Density-matrix bounds for HCSi as the Si–C bond stretches, (7e, 7o)

The model geometry is linear, with these bond lengths in Å: Si–C 1.69; C–H 1.09. From there Si–C is set to r = 1.4, 1.69, 2, 2.5, 2.9, 3.4 and 4.2 Å, the pieces moving rigidly. At each point H is the Coulomb Hamiltonian of 7 electrons in the 7 natural orbitals of a ²B₁ CASSCF/cc-pVDZ solution, with 7 inner orbitals (5 a₁, 1 b₁, 1 b₂) kept full. This finite model is defined by its integrals in double precision, and its lower bounds say nothing about the continuum.

Orbitals at 1.69 Å (C2v labels; main atomic weights):
1 (a₁): σ(Si–C); Si 3s 34%, C 2p 29%, C 2s 28%
2 (a₁): σ on Si; Si 3s 51%, Si 3p 38%
3 (b₂): π(Si–C); C 2p 60%, Si 3p 39%
4 (b₁): π(Si–C); C 2p 70%, Si 3p 29%
5 (b₂): π*(Si–C); Si 3p 59%, C 2p 40%
6 (b₁): π*(Si–C); Si 3p 68%, C 2p 27%
7 (a₁): σ*(Si–C); Si 3p 49%, C 2s 25%

E(r) is H's lowest doublet eigenvalue, in millihartree (mEh) from −327.247 hartree. The correlation energy will mean its depth below Φ, the high-spin determinant of these orbitals with most weight in that state. How do the lower bounds hold up along this path, and what do they prove about its shape?

Energy bounds are rounded outwards (lower ones down, upper ones up). The gaps and percentages that follow come from the printed numbers.

⟨H⟩ is linear in the one- and two-electron density matrices (the moments), so its minimum under conditions that every state obeys is a lower bound, here certified in interval arithmetic. The minimizing moments are called the optimum. With annihilators a, occupations n = a†a and their total N, ⟨B†B⟩ ≥ 0 for any linear combination B of monomials aa (D), a†a† (Q) or a†a (G). For aaa (T1) or a†aa (T2), the three-electron terms cancel in ⟨B†B + BB†⟩ ≥ 0. With S_z = S = 1/2, the sum rules are ⟨X(N↑ − 4)⟩ = ⟨X(N↓ − 3)⟩ = ⟨XS₊⟩ = 0 for X = 1 or a†a.

Full CI gives the trial state Ψ (²B₁), which is numerically exact, so the gaps below are the lower bounds' own slack.
r | natural occupations | weight of Φ | correlation energy | E ≤
1.4 Å | 1.99 1.96 1.95 1.00 0.05 0.05 0.02 | 0.94 | 62.6 | 27.254
1.69 Å | 1.98 1.95 1.92 0.99 0.09 0.05 0.03 | 0.91 | 79.0 | −79.121
2 Å | 1.97 1.94 1.83 0.98 0.18 0.06 0.04 | 0.85 | 105 | −51.095
2.5 Å | 1.96 1.87 1.55 0.97 0.45 0.12 0.07 | 0.65 | 151 | 30.43
2.9 Å | 1.96 1.72 1.32 0.99 0.68 0.28 0.06 | 0.46 | 199 | 74.39
3.4 Å | 1.96 1.42 1.12 1.00 0.88 0.58 0.05 | 0.26 | 290 | 98.569
4.2 Å | 1.96 1.14 1.03 1.00 0.97 0.85 0.04 | 0.16 | 394 | 106.609
At 2.9 Å, 3.4 Å and 4.2 Å, Φ is a poor reference. It may lie well above the Hartree–Fock determinant, which would make the relative gaps there look smaller.

Lower bounds, with each gap as a share of the correlation energy:
r | DQ | DQG | DQG+T1 | DQG+T1+T2
1.4 Å | −387 (662%) | 11.08 (26%) | 21.62 (9.0%) | 26.926 (0.52%)
1.69 Å | −612 (675%) | −99.2 (25%) | −86.01 (8.7%) | −79.734 (0.78%)
2 Å | −784 (698%) | −75.6 (23%) | −60.72 (9.2%) | −52.578 (1.4%)
2.5 Å | −995 (679%) | 4.0 (18%) | 18.05 (8.2%) | 27.17 (2.2%)
2.9 Å | −1143 (612%) | 52.7 (11%) | 64.75 (4.8%) | 72.16 (1.1%)
3.4 Å | −1290 (479%) | 87.58 (3.8%) | 95.42 (1.1%) | 98.059 (0.18%)
4.2 Å | −1436 (392%) | 101.00 (1.4%) | 106.070 (0.14%) | 106.565 (0.011%)
mean seconds | 0.1 | 0.3 | 0.6 | 4.0

Next is the DQG optimum, uncertified. An eigenvalue is the least value of a condition's mean square over B with coefficients of norm 1 (– if above −10⁻⁵). At 1.4 Å, 1.69 Å, 2 Å, 2.5 Å and 2.9 Å another doublet is so close that the optimum may resemble a mixture of states.
r | DQG gap | largest difference from Ψ's occupations | T1 eigenvalue | T2 eigenvalue | gap closed by T1
1.4 Å | 16.174 | 0.29 | −0.017 | −0.019 | 65%
1.69 Å | 20.079 | 0.30 | −0.022 | −0.031 | 66%
2 Å | 24.505 | 0.29 | −0.030 | −0.039 | 61%
2.5 Å | 26.43 | 0.18 | −0.049 | −0.050 | 53%
2.9 Å | 21.69 | 0.19 | −0.045 | −0.057 | 56%
3.4 Å | 10.989 | 0.079 | −0.061 | −0.089 | 71%
4.2 Å | 5.609 | 0.053 | −0.086 | −0.11 | 90%

At 1.69 Å, Ψ has the leading weights |2221000⟩ 0.915, |2201200⟩ 0.026, |2210110⟩ 0.013 (digits are occupations of that point's natural orbitals, in order). The DQG optimum violates T2, for example on orbitals 3, 4 [π(Si–C)] and 5, 6 [π*(Si–C)]. Take B₁ = a†₄↑a₃↓a₃↑ and B₂ = a†₆↑a₅↑a₃↓ (braces are anticommutators).
rounded mean of | Ψ | DQG
{B₁†, B₁} = n₃↑n₃↓(1−n₄↑) + (1−n₃↑)(1−n₃↓)n₄↑ = n₄↑ + n₃↑n₃↓ − n₃↑n₄↑ − n₃↓n₄↑ | 0.033 | 0.047
{B₂†, B₂} = n₃↓n₅↑(1−n₆↑) + (1−n₃↓)(1−n₅↑)n₆↑ | 0.016 | 0.000
{B₁†, B₂} = −[n₃↓ + (1−n₃↓)]a†₃↑a†₆↑a₅↑a₄↑ = −a†₃↑a†₆↑a₅↑a₄↑ | −0.019 | −0.029
In the last column B₂ has a mean square of about zero, which by Cauchy–Schwarz leaves no room for such a cross term. For B = B₁ + 2B₂, ⟨B†B + BB†⟩ = 0.047 + 4×0.000 − 4×0.029 = −0.069, against 0.021 in Ψ. Alone, this 2×2 block gives E ≥ −98.98, closing 1.1% of the gap.

That optimum also violates T1, for example on orbitals 2 [σ on Si], 4 [π(Si–C)] and 6 [π*(Si–C)]. For B = a₆↑a₄↓a₂↓, {B†, B} = n₂↓n₄↓n₆↑ + (1−n₂↓)(1−n₄↓)(1−n₆↑) = 1 − n₂↓ − n₄↓ − n₆↑ + n₂↓n₄↓ + n₂↓n₆↑ + n₄↓n₆↑ has the mean 0.008 in Ψ, but −0.009 in that optimum. Alone, this inequality gives E ≥ −99.08, closing 0.6% of the gap.

At 2.5 Å, where the DQG gap is largest in mEh, Ψ has the leading weights |2221000⟩ 0.655, |2201200⟩ 0.132, |2211100⟩ 0.083. The DQG optimum violates T1, for example on orbitals 4 [C 2pπ] and 7 [Si 3pπ]. For B = a₇↑a₄↓a₄↑, {B†, B} = n₄↑n₄↓n₇↑ + (1−n₄↑)(1−n₄↓)(1−n₇↑) = 1 − n₄↑ − n₄↓ − n₇↑ + n₄↑n₄↓ + n₄↑n₇↑ + n₄↓n₇↑ has the mean 0.007 in Ψ, but −0.029 in that optimum. Alone, this inequality gives E ≥ 4.2, closing 0.8% of the gap.

That optimum also violates T2, for example on orbitals 3 [π(Si–C)], 4 [C 2pπ] and 5 [π*(Si–C)]. For B = a†₄↓a₅↑a₃↑, {B†, B} = n₃↑(1−n₄↓)n₅↑ + (1−n₃↑)n₄↓(1−n₅↑) = n₄↓ − n₃↑n₄↓ + n₃↑n₅↑ − n₄↓n₅↑ has the mean 0.012 in Ψ, but −0.016 in that optimum. Alone, this inequality gains next to nothing.

At 4.2 Å, Ψ has the leading weights |2111110⟩ 0.158, |2221000⟩ 0.158, |2201200⟩ 0.144. The DQG optimum violates T1, for example on orbitals 2 [σ(Si–C)], 3 [π(Si–C)], 5 [π*(Si–C)] and 6 [σ*(Si–C)]. Take B₁ = a₆↓a₆↑a₅↑ and B₂ = a₆↓a₃↑a₂↑.
rounded mean of | Ψ | DQG
{B₁†, B₁} = n₅↑n₆↑n₆↓ + (1−n₅↑)(1−n₆↑)(1−n₆↓) = 1 − n₅↑ − n₆↑ − n₆↓ + n₅↑n₆↑ + n₅↑n₆↓ + n₆↑n₆↓ | 0.331 | 0.472
{B₂†, B₂} = n₂↑n₃↑n₆↓ + (1−n₂↑)(1−n₃↑)(1−n₆↓) | 0.053 | −0.007
{B₁†, B₂} = [n₆↓ + (1−n₆↓)]a†₅↑a†₆↑a₃↑a₂↑ = a†₅↑a†₆↑a₃↑a₂↑ | −0.108 | −0.140
The last column's −0.007 for B₂ is already impossible, and the cross term makes it worse. For B = B₁ + 3B₂, ⟨B†B + BB†⟩ = 0.472 − 9×0.007 − 6×0.140 = −0.431, against 0.160 in Ψ. Alone, this 2×2 block, the better of two tried, gives E ≥ 101.02, closing 0.4% of the gap.

One point's lower bound and another's upper bound enclose E(4.2 Å) − E(1.69 Å), which the trial energies put at 185.73.
conditions | at least | at most | width over that
DQG | 101.00 − (−79.121) = 180.121 | 106.609 − (−99.2) = 205.809 | 14%
DQG+T1 | 106.070 − (−79.121) = 185.191 | 106.609 − (−86.01) = 192.619 | 4.0%
DQG+T1+T2 | 106.565 − (−79.121) = 185.686 | 106.609 − (−79.734) = 186.343 | 0.35%
DQG proves that 1.69 Å is the lowest of these points in this orbital space, whereas DQ cannot rule out 1.4 Å, 2 Å, 2.5 Å, 2.9 Å, 3.4 Å or 4.2 Å.